BHe⁶⁺ at a bond length of 8, lowest δ state: bounding the mean inverse distance from the nucleus of charge 5 from both sides by a moment bootstrap

An electron moves around two fixed nuclei on the z axis: A, of charge 5, at z = −4, and B, of charge 2, at z = 4. The boron nucleus is A, not B. The electron's distances are a from A and b from B. E is the lowest level with angular momentum 2 about the z axis. In atomic units, without the constant Coulomb energy between A and B,
  H = −∇²/2 + V, with V = −5/a − 2/b.
Take it as known from a trial state that E ≤ −1.63434. The trial state's other means are not bounds, however. The task is to bound the mean inverse distance from the nucleus of charge 5 in the exact state, without a basis set.

Use the prolate spheroidal coordinates λ = (a + b)/8 and μ = (a − b)/8, and let p = λ² − μ², so that λ ≥ 1, −1 ≤ μ ≤ 1 and V = 3μ/(4p) − 7λ/(4p). The lowest state is unique and has no nodes beyond those that its symmetry forces, so it is χ times a function of λ and μ, where χ = (x + iy)². As ∇²χ = 0, ∇²(χf) = χΔf, where Δf = ∇²f + 2∇χ·∇f/χ. Then
  |∇λ|² = (λ² − 1)/(16p), |∇μ|² = (1 − μ²)/(16p), ∇λ·∇μ = 0, Δλ = 3λ/(8p), Δμ = −3μ/(8p).
The quantity to bound is the mean of O = λ/(4p) − μ/(4p). In the trial state, which comes from a large variational calculation, this mean is about 0.557 (computed).

Let ψ be the lowest state, ⟨X⟩ the mean of X with weight |ψ|², and g = ∇ ln(ψ/χ). For any function f, ⟨f(H − E)⟩ = 0, which after integrating by parts reads
  ⟨f|g|²/2 + f(V − E) − Δf/4⟩ = 0.
For any vector field Y, integrating by parts gives
  ⟨Y·g + div Y/2⟩ = 0,
where div includes the weight |χ|², so that div(h∇v) = ∇h·∇v + hΔv. Here Y and ∇f must stay bounded near the charges, have no jumps, and grow at most like a power, so that no boundary term is left. The bootstrap keeps a few of these identities, forgets that they come from a wave function, and allows any probability distribution of the configuration and of g that satisfies them. The bound is the most extreme mean of any allowed distribution. An identity that this distribution already satisfies can't improve it alone. One that it violates may not either, if other distributions tie with it. To prove a bound, add the identities with multipliers, so that f and Y become sums. Completing the square in g gives
  ⟨f(V − E) − Δf/4 + div Y/2 − |Y|²/(2f)⟩ ≤ 0, provided that f ≥ 0.
As f ≥ 0, this stays true with E raised to −1.63434. Call the function in these brackets U. Then if O + U ≥ C everywhere, ⟨O⟩ ≥ C, and if O − U ≤ C everywhere, ⟨O⟩ ≤ C. “Proved” means that this was verified rigorously for all configurations by Bernstein subdivision. Proved bounds are rounded outwards. Limits are for ε → 0⁺, and a vanishing probability can still add to a mean that is large there. The distributions are rounded, so they meet even the kept identities only to within about 3% of their terms.

Each round scans a list of 26 simple identities for single additions, taking each f with its matching Y. It also looks for groups, by adding all the identities up to some degree and, if they gain, dropping the least useful in turn. It sets aside additions that gain too little, are numerically doubtful, or would bring more than 6 new identities or 14 in all. Of the rest it keeps the one with the largest estimate of ln(old gap/new gap)/(n + 1), even if another has a better bound. Here n is the number of identities added, and the gap is to the trial state's mean of O. Any other additions shown are picked afterwards, and only if their bounds are worse and don't nearly tie. The tests on the distributions also come afterwards, and play no part in the choice.

First the lower bound. Start with (1) and (2):
  (1) f = 1: ⟨|g|²⟩/2 + 3⟨μ/p⟩/4 − 7⟨λ/p⟩/4 − E = 0.
  (2) Y = ∇λ: ⟨∇λ·g⟩ + 3⟨λ/p⟩/16 = 0.
With f = 0.33 and Y = 1.8∇λ, ⟨O⟩ ≥ 0.23 is proved.
The allowed distribution with the smallest ⟨O⟩ is about this one (computed), which no wave function has:
  probability 0.63 at λ = 1.5, μ = 1 (on the axis, 2.0 from B), with g = −5.45∇λ
  probability 0.37 at λ = 1.5, μ = −1 (on the axis, 2.0 from A), with g = −5.45∇λ
  probability 1.2ε at λ = 1 + ε, μ = 1 (at B), with g = −5.45∇λ

Round 1. Some of the candidate identities, tested on this distribution with E = −1.63434:
  (3) Y = μ∇μ: ⟨μ∇μ·g⟩ + ⟨1/p⟩/32 − 7⟨μ²/p⟩/32 = 0.
    Here the left side is 0 + 0.044 − 0.306 ≈ −0.262.
  (4) Y = μ∇λ: ⟨μ∇λ·g⟩ + 3⟨λμ/p⟩/16 = 0.
    Here the left side is −0.089 + 0.171 ≈ 0.082.
  (5) f = λ: ⟨λ|g|²⟩/2 − 3⟨λ/p⟩/32 − 7⟨λ²/p⟩/4 + 3⟨λμ/p⟩/4 − E⟨λ⟩ = 0.
    Here the left side is 1.39 − 0.17 − 4.20 + 0.68 + 2.45 ≈ 0.15.
  (6) Y = λ∇λ: ⟨λ∇λ·g⟩ + 7⟨λ²/p⟩/32 − ⟨1/p⟩/32 = 0.
    Here the left side is −0.511 + 0.525 − 0.044 ≈ −0.030.
  (7) Y = ∇μ: ⟨∇μ·g⟩ − 3⟨μ/p⟩/16 = 0.
    Here the left side is 0 − 0.152 ≈ −0.152.
Adding identities to those kept so far would give (computed):
  (3): ⟨O⟩ ≥ 0.43
  (4): no gain (meaning under about 1% of what is left to gain)
  (5) and (6): no gain
  (7): ⟨O⟩ ≥ 0.29
Keep (3). With f = 0.74 and Y = 4∇λ − 4μ∇μ, ⟨O⟩ ≥ 0.429 is proved.
The allowed distribution with the smallest ⟨O⟩ is about this one (computed), which no wave function has:
  probability 1 at λ = 1.318, μ = −0.74 (2.3 from A), with g = −5.41∇λ − 4∇μ

Round 2. Some of the candidate identities, tested on this distribution with E = −1.63434:
  (8) f = μ: ⟨μ|g|²⟩/2 + 3⟨μ/p⟩/32 − 7⟨λμ/p⟩/4 + 3⟨μ²/p⟩/4 − E⟨μ⟩ = 0.
    Here the left side is −0.56 − 0.06 + 1.43 + 0.35 − 1.21 ≈ −0.05.
  (4) as above.
    Here the left side is 0.155 − 0.154 ≈ 0.001.
  (7) as above.
    Here the left side is −0.095 + 0.117 ≈ 0.022.
  (5) as above.
    Here the left side is 1.00 − 0.10 − 2.56 − 0.61 + 2.15 ≈ −0.12.
  (6) as above.
    Here the left side is −0.276 + 0.319 − 0.026 ≈ 0.017.
Adding identities to those kept so far would give (computed):
  (4) and (8): ⟨O⟩ ≥ 0.445
  (7): ⟨O⟩ ≥ 0.473
  (5) and (6): ⟨O⟩ ≥ 0.439
Keep (7). With f = 1.26 and Y = 7.4∇λ + (4 − 3.4μ)∇μ, ⟨O⟩ ≥ 0.472 is proved.
The allowed distribution with the smallest ⟨O⟩ is about this one (computed), which no wave function has:
  probability 0.977 at λ = 1.286, μ = −0.77 (2.1 from A), with g = −5.87∇λ − 5.25∇μ
  probability 0.023 at λ = 1.28, μ = 1 (on the axis, 1.1 from B), with g = −5.87∇λ − 0.48∇μ

Round 3. Some of the candidate identities, tested on this distribution with E = −1.63434:
  (4) as above.
    Here the left side is 0.162 − 0.162 ≈ 0.000.
  (5) as above.
    Here the left side is 1.28 − 0.12 − 2.77 − 0.65 + 2.10 ≈ −0.16.
  (6) as above.
    Here the left side is −0.295 + 0.346 − 0.030 ≈ 0.021.
  (9) f = λ²: ⟨λ²|g|²⟩/2 + ⟨1/p⟩/32 − 7⟨λ²/p⟩/32 − 7⟨λ³/p⟩/4 + 3⟨λ²μ/p⟩/4 − E⟨λ²⟩ = 0.
    Here the left side is 1.65 + 0.03 − 0.35 − 3.56 − 0.84 + 2.70 ≈ −0.37.
  (10) Y = λ²∇λ: ⟨λ²∇λ·g⟩ + ⟨λ³/p⟩/4 − ⟨λ/p⟩/16 = 0.
    Here the left side is −0.379 + 0.509 − 0.077 ≈ 0.053.
  (11) Y = μ²∇μ: ⟨μ²∇μ·g⟩ + ⟨μ/p⟩/16 − ⟨μ³/p⟩/4 = 0.
    Here the left side is −0.0729 − 0.0421 + 0.0961 ≈ −0.0189.
  (12) Y = λ∇μ: ⟨λ∇μ·g⟩ − 3⟨λμ/p⟩/16 = 0.
    Here the left side is −0.158 + 0.162 ≈ 0.004.
Adding identities to those kept so far would give (computed):
  (4): no gain
  (5) and (6): ⟨O⟩ ≥ 0.479
  (9) and (10): ⟨O⟩ ≥ 0.477
  (11): ⟨O⟩ ≥ 0.516
  (12): no gain
Keep (11). With f = 2.49 and Y = 15.7∇λ + (11.6 − 6.4μ − 3μ²)∇μ, ⟨O⟩ ≥ 0.514 is proved.
The allowed distribution with the smallest ⟨O⟩ is about this one (computed), which no wave function has:
  probability 0.876 at λ = 1.264, μ = −0.72 (2.2 from A), with g = −6.31∇λ − 5.88∇μ
  probability 0.12 at λ = 1.26, μ = −1 (on the axis, 1.0 from A), with g = −6.31∇λ − 6.02∇μ
  probability 0.004 at λ = 1.3, μ = 1 (on the axis, 1.2 from B), with g = −6.31∇λ − 0.88∇μ

Round 4. Some of the candidate identities, tested on this distribution with E = −1.63434:
  (8) as above.
    Here the left side is −0.88 − 0.07 + 1.73 + 0.47 − 1.22 ≈ 0.03.
  (4) as above.
    Here the left side is 0.183 − 0.185 ≈ −0.002.
  (13) f = μ²: ⟨μ²|g|²⟩/2 − ⟨1/p⟩/32 + 7⟨μ²/p⟩/32 − 7⟨λμ²/p⟩/4 + 3⟨μ³/p⟩/4 − E⟨μ²⟩ = 0.
    Here the left side is 0.69 − 0.03 + 0.14 − 1.39 − 0.38 + 0.94 ≈ −0.03.
  (14) Y = μ²∇λ: ⟨μ²∇λ·g⟩ + 3⟨λμ²/p⟩/16 = 0.
    Here the left side is −0.148 + 0.149 ≈ 0.001.
Adding identities to those kept so far would give (computed):
  (4) and (8): ⟨O⟩ ≥ 0.516
  (13) and (14): ⟨O⟩ ≥ 0.531
Keep (13) and (14). Leaving one of them out would give, for example (computed):
  (13) alone: no gain
  (14) alone: no gain
With f = 3.685 − 2.05μ² and Y = (23.8 − 14μ²)∇λ + (20 − 7.5μ − 16μ²)∇μ, ⟨O⟩ ≥ 0.529 is proved.

Now the upper bound. Start with (1) and (2).
With f = 0.25 and Y = 6∇λ, ⟨O⟩ ≤ 4.1 is proved.
The allowed distribution with the largest ⟨O⟩ is about this one (computed), which no wave function has:
  probability 1 at λ = 1/ε + 1, μ = 0 (far away, in the midplane), with g = −24∇λ
  probability 16ε at λ = 1, μ = ε − 1 (at A), with g = −24∇λ

Round 1. Some of the candidate identities, tested on this distribution with E = −1.63434:
  (3) as above.
    Here the left side is 0 + 0.25 − 1.75 ≈ −1.50.
  (5) as above.
    Here the left side tends to +∞.
  (6) as above.
    Here the left side tends to −∞.
  (7) as above.
    Here the left side is 0 + 1.50 ≈ 1.50.
Adding identities to those kept so far would give (computed):
  (3): ⟨O⟩ ≤ 0.7
  (5) and (6): ⟨O⟩ ≤ 3.9
  (7): ⟨O⟩ ≤ 1.3
Keep (3). With f = 0.74 and Y = 6.5∇λ − 7μ∇μ, ⟨O⟩ ≤ 0.731 is proved.
The allowed distribution with the largest ⟨O⟩ is about this one (computed), which no wave function has:
  probability 1 at λ = 1.185, μ = −0.84 (1.4 from A), with g = −8.78∇λ − 7.95∇μ

Round 2. Some of the candidate identities, tested on this distribution with E = −1.63434:
  (4) as above.
    Here the left side is 0.267 − 0.267 ≈ 0.000.
  (7) as above.
    Here the left side is −0.209 + 0.225 ≈ 0.016.
  (8) as above.
    Here the left side is −1.87 − 0.11 + 2.49 + 0.76 − 1.37 ≈ −0.10.
  (5) as above.
    Here the left side is 2.64 − 0.16 − 3.52 − 1.07 + 1.94 ≈ −0.17.
  (6) as above.
    Here the left side is −0.376 + 0.440 − 0.045 ≈ 0.019.
  (15) f = λμ: ⟨λμ|g|²⟩/2 + 3⟨λμ²/p⟩/4 − 7⟨λ²μ/p⟩/4 − E⟨λμ⟩ = 0.
    Here the left side is −2.22 + 0.90 + 2.95 − 1.63 ≈ 0.00.
  (16) Y = λμ∇λ: ⟨λμ∇λ·g⟩ + 7⟨λ²μ/p⟩/32 − ⟨μ/p⟩/32 = 0.
    Here the left side is 0.316 − 0.369 + 0.038 ≈ −0.015.
Adding identities to those kept so far would give (computed):
  (4): no gain
  (4), (7) and (8): ⟨O⟩ ≤ 0.580
  (7): ⟨O⟩ ≤ 0.645
  (5) and (6): no gain
  (15) and (16): no gain
Keep (4), (7) and (8). Leaving one of them out would give, for example (computed):
  (7) and (8) alone: ⟨O⟩ ≤ 0.644
  (4) and (7) alone: ⟨O⟩ ≤ 0.645
With f = 2.075 − 1.75μ and Y = (15.3 − 12μ)∇λ + (13 − 12.7μ)∇μ, ⟨O⟩ ≤ 0.581 is proved.
One more round was tried, but did not end in a better proved bound.

Together, 0.529 ≤ ⟨O⟩ ≤ 0.581.